Jaynes–Cummings–Hubbard model on the dice lattice at filling 2

Each site of the infinite dice lattice (a triangular array of A sites, with a B site in every triangle joined to its corners) holds any number of photons a, and one two-level atom with lowering operator σ, so that n = a†a + σ†σ counts excitations. An A site (1/3 of all) has 6 neighbours, and a B site has 3 neighbours.
H = −Σ_⟨ij⟩ K_ij + Σ u_i, with K_ij = a_i†a_j + h.c. and u = −100(a†σ + σ†a).
Bound e, the lowest energy per site at mean density ⟨n⟩ = 2.

Bounds and percentage ranges are rounded outwards (lower ends down, upper ends up), and the tail's coefficients down. Gaps and other percentages come from the printed numbers.

Anderson's bound writes H as a sum of overlapping cluster Hamiltonians h, each at least its lowest level. A chemical potential handles the density: replacing u by v = u + 38n shifts e by 76. Each h conserves N = Σ n, so small N can be diagonalized (levels at or near the minimum are rounded down, to certified floors). For the tail of large N, h is bounded by a sum of one-site floors, since ±K_ij ≤ n_i + n_j, and a tangent to the lower polariton, −100√n, gives u ≥ −103 − (2500/103)n.
A bond, from A to B, has h = −K₁₂ + (1/6)v₁ + (1/3)v₂. For N = 0…7 the lowest levels are 0, −20.697, −31.115, −33.419, −34.4827, −34.479, −33.772, −32.544, and none is below −30.912 from there to N = 14. For whole n the floor is (398/309)n − 103/6 ≥ 1.2n − 103/6 on A and 3.576n − 103/3 ≥ 1.2n − 103/3 on B, so h ≥ 1.2N − 51.5, which is at least −33.5 from N = 15 on. So e ≥ −76 + 2 × (−34.4827) ≥ −144.966.

Trial states bound e from above. The best Gutzwiller product of one-site states that was found has probabilities P(0), P(1), … ≈ 0.001, 0.188, 0.529, 0.240, 0.039, 0.003, <0.001, … with |⟨a⟩| = 1.16 and |⟨σ⟩| = 0.40 on A, and <0.001, 0.231, 0.617, 0.142, 0.010, <0.001, … with |⟨a⟩| = 1.00 and |⟨σ⟩| = 0.36 on B. From its unrounded amplitudes, on-site energy −139.177 and hopping −4.633 give e ≤ −143.810. Products of clusters of 2 and 1 sites, holding 1/6 of the bonds, give −143.828. Those of 3 sites, holding 1/3 of the bonds, give −143.847.

In the table, a cluster's bonds first have equal weights within a class, each with its share of its ends. Then each u, n and bond gets its own weight. The chemical potential is optimized for every entry. Sectors up to the listed N are certified one by one, on symmetric states, which hold the lowest level by Perron–Frobenius. Gaps from the reweighted bounds to −143.847 are relative to T = 4.64, the size of the hopping energy in the cluster product.
clusters | sites | N ≤ | states in the largest sector | e ≥ (equal) | e ≥ (reweighted) | gap | seconds
bonds | 2 | 18 | 72 | −144.966 | −144.966 | 24% | 0.2
pairs of adjacent bonds | 3, 3 | 29 | 1712 | −144.573 | −144.491 | 14% | 5
4-rings | 4 | 30 | 18956 | −144.369 | −144.369 | 11% | 6

At the optimum the 4-site cluster has N = 8 and 9 with weights 0.91 and 0.09. Thus −144.369 ≤ e ≤ −143.847, and the Gutzwiller bound is too high by 0.79% to 13% of T.

With the hopping scaled by s, using reweighted bonds:
s | e ≥ | Gutzwiller e ≤
1/4 | −141.772 | −141.421
1/2 | −142.630 | −141.798
3/4 | −143.736 | −142.709
5/4 | −146.269 | −145.007
3/2 | −147.618 | −146.263
2 | −150.407 | −148.883
As e is concave in s, the true hopping energy at s = 1 is at least (−150.407 + 143.847)/1 = −6.56 and at most (−143.847 + 141.772)/0.75 < −2.766.